Temple and Schur bounds for Fe₃Cr as a three-armed star

Site 1 is Cr³⁺ (s = 3/2); sites 2, 3, 4 are Fe³⁺ (s = 5/2). H = Σ J Sᵢ·Sⱼ over 3 bonds (model values, cm⁻¹):
J = 20 on 1–2, 1–3
J = 16 on 1–4
Bound E(S), the lowest energy of total spin S, and find the ground state's spin.

Bounds are rounded outwards (lower ones down, upper ones up), and the squared elements w and the terms of Schur's sum are rounded up. Errors and differences come from the printed numbers.

With S(…) summing spins, H is H₀ = 20 S₁·S(2,3,4) plus V = −4 S₁·S₄. If S(2,4) and S(2,3,4) have spins a and b, H₀ has Kambe's levels ε = −10 b(b+1) + 10 S(S+1) − 37.5. Also −4 S₁·S₄ ≥ −4×(3/2)×(5/2) = −15.

By Weyl, a sector's nth level is at least its nth ε − 15; ρ is this bound for n = 2. Its first Kambe state has ⟨H⟩ = η ≥ E, where each bond of V adds J × projection factors × the dot product of the groups it joins. V's squared elements w to other states follow from 6j symbols, and only nonzero ones are listed. Temple gives E ≥ η − Σw/(ρ − η) if η < ρ. The Schur complement gives E ≥ L if L < ρ and Σ w/(ε − 15 − L) ≤ η − L.

S = 6, 10 multiplets: (a, b) = (5, 15/2) at ε = −255, (4, 13/2) at −105, (5, 13/2) at −105, (3, 11/2) at 25, …
  η = −255 − 4×(1/3)×(−51/4) = −238, and ρ = −120.
  To (4, 13/2) at −105: w = 4²×12/7 < 27.43
  To (5, 13/2) at −105: w = 4²×4/7 < 9.143
  Temple: E ≥ −238 − 36.573/118 ≥ −238.310.
  Schur: L = −238.31 works, as 27.43/118.31 + 9.143/118.31 ≤ 0.2319 + 0.0773 = 0.3092 ≤ 0.31.

S = 5, 14 multiplets: (a, b) = (4, 13/2) at ε = −225, (5, 13/2) at −225, (3, 11/2) at −95, (4, 11/2) at −95, …
  η = −225 − 4×(4/13)×(−45/4) = −2745/13, between −211.1539 and −211.1538. The lowest ε is degenerate, so Weyl's E ≥ −240 stands.

Diagonalization certifies −238.26348 ≤ E(6) ≤ −238.26347. Errors from that upper end, relative to η − E ≈ −238 + 238.26347 = 0.26347, with Schur and Ritz keeping the lowest Kambe states exactly:
  Weyl: ≥ −270 (12046%)
  Temple: ≥ −238.310 (18%)
  1 state: ≥ −238.31 (18%), ≤ −238 (100%)
  3 states: ≥ −238.26352 (0.019%), ≤ −238.26275 (0.27%)
  6 states: ≥ −238.26348 (<0.01%), ≤ −238.26347 (<0.01%)
Second-order perturbation theory, −238 − 27.43/150 − 9.143/150 ≈ −238.244, is too high by 7.4% of η − E.

For other spins Weyl gives E(4) ≥ −210 from (3, 11/2), E(3) ≥ −180 from (2, 9/2), E(2) ≥ −150 from (1, 7/2), and no less for the rest. That leaves S = 5 and 6 open. With every sector diagonalized, E(6) ≤ −238.26347 and any other spin has E ≥ −212.8354, so 6 is lowest, by at least 25.42807 cm⁻¹.